He⁺ in a hard sphere with an electric field

In atomic units and without spin, H = ½p² − 2/r + 3z in the continuum ball r < 2, with ψ = 0 at its wall. Enclose E, the lowest level with L_z = 2. Levels are counted within that sector.

Bounds are rounded outwards (lower ones and floors down, upper ones up). Gaps come from the printed numbers.

Split off U = 3z, which is at least −6 in the ball. The rest separates, and local energies bound its first levels:
level | orbital | at least | with U = −6
1 | 3d | 2.485 | −3.515
2 | 4f | 4.572 | −1.428
3 | 5g | 6.919 | 0.919
4 | 4d | 8.273 | 2.273
5 | 6h | 9.547 | 3.547
6 | 5f | 11.689 | 5.689

Try f = r²(2 − r)Y(2, 2), where Y(ℓ, m) are normalized spherical harmonics with Condon–Shortley signs.
  zY(2, 2) = r[(√7/7)Y(3, 2)], and ⟨r⟩ = 7/5.
With ⟨½p²⟩ = 9/2 and ⟨1/r⟩ = 3/4, E ≤ 4.5 − 1.5 ≤ 3.000, and the variance is 11.77. Temple's bound E ≥ ⟨H⟩ − variance/(ρ − ⟨H⟩) needs a floor ρ under level 2 but above ⟨H⟩, and −1.428 is too low.

To raise it, replace U by sU − 6(1 − s), so that every level rises with s. A floor ρ for one level then stays valid at larger s. There, each negative root of (H − ρ)v = μ(H − ρ)²v in a basis gives a floor ρ + 1/μ for one of the levels below (Lehmann). With 105 polynomials, and each s chosen beforehand from their Ritz values:
s | floor used | new floors, from level 1 | seconds, given the matrices
0.3 | 5.689 for level 6 | −1.806, 0.332, 2.702, 4.038, 5.341 | 0.005
0.5 | 5.341 for level 5 | −0.763, 1.460, 3.871, 5.177 | 0.004
0.7 | 5.177 for level 4 | 0.210, 2.551, 5.019 | 0.004
1 | 5.019 for level 3 | 1.556, 4.115 | 0.004
With ρ = 4.115 as the floor for level 2, the single function f gives E ≥ 3.0000 − 11.77/1.115 ≥ −8. Three orthogonal functions, each normalized, do better:
function | row of H | row of H² | coefficient
r²(2 − r)Y(2, 2) | 3.000, 1.990, 1.618 | 20.77, 50.67, 15.02 | 20
r²(2 − r)(r − 7/5)Y(2, 2) | 1.990, 10.214, 0.586 | 50.67, 216.48, 17.24 | −5
r³(2 − r)Y(3, 2) | 1.618, 0.586, 5.500 | 15.02, 17.24, 61.92 | −1
That mixture has ⟨H⟩ ≈ 1003.99/426 ≈ 2.357, ⟨H²⟩ ≈ 3219.52/426 ≈ 7.56 and variance 2.00, so 1.2 ≤ E ≤ 2.4.

Lehmann's lower bound is Temple's for the best mixture. Here it and Ritz's upper bound use polynomials in r, x, y and z that vanish at the wall, and Δ ≈ 2.56 is the distance to level 2.
degree | functions | Lehmann from 4.115 | Ritz | gap/Δ | seconds, given the matrices
3 | 1 | −8 | 4 | 4.7 | 0.003
4 | 3 | 1.25 | 1.91 | 0.26 | 0.003
5 | 6 | 1.535 | 1.620 | 0.033 | 0.003
6 | 10 | 1.553 | 1.564 | 0.0043 | 0.003
7 | 15 | 1.55616 | 1.55705 | 3.5e-4 | 0.003
9 | 28 | 1.556485 | 1.556499 | 5.5e-6 | 0.004
11 | 45 | 1.556496676 | 1.556496735 | 2.3e-8 | 0.004
The first floor, −1.428, is below E itself.

The best function has ⟨z⟩ ≈ −0.572 (f has 0), and its largest weights are 0.6821 on Y(2, 2), 0.2759 on Y(3, 2), 0.0391 on Y(4, 2), 0.0027 on Y(5, 2) and 1.1e-4 on Y(6, 2) (uncertified).

Scaling the applied field:
factor | steps in s | level 2's floor before | after | lower | upper
0.1 | 1 | 3.972 | 4.567 | 2.47526 | 2.47527
0.3 | 1 | 2.772 | 4.532 | 2.39480 | 2.39481
0.7 | 3 | 0.372 | 4.351 | 2.01076 | 2.01077
1 | 4 | −1.428 | 4.115 | 1.55649 | 1.55650
1.3 | 5 | −3.228 | 3.795 | 0.98873 | 0.98874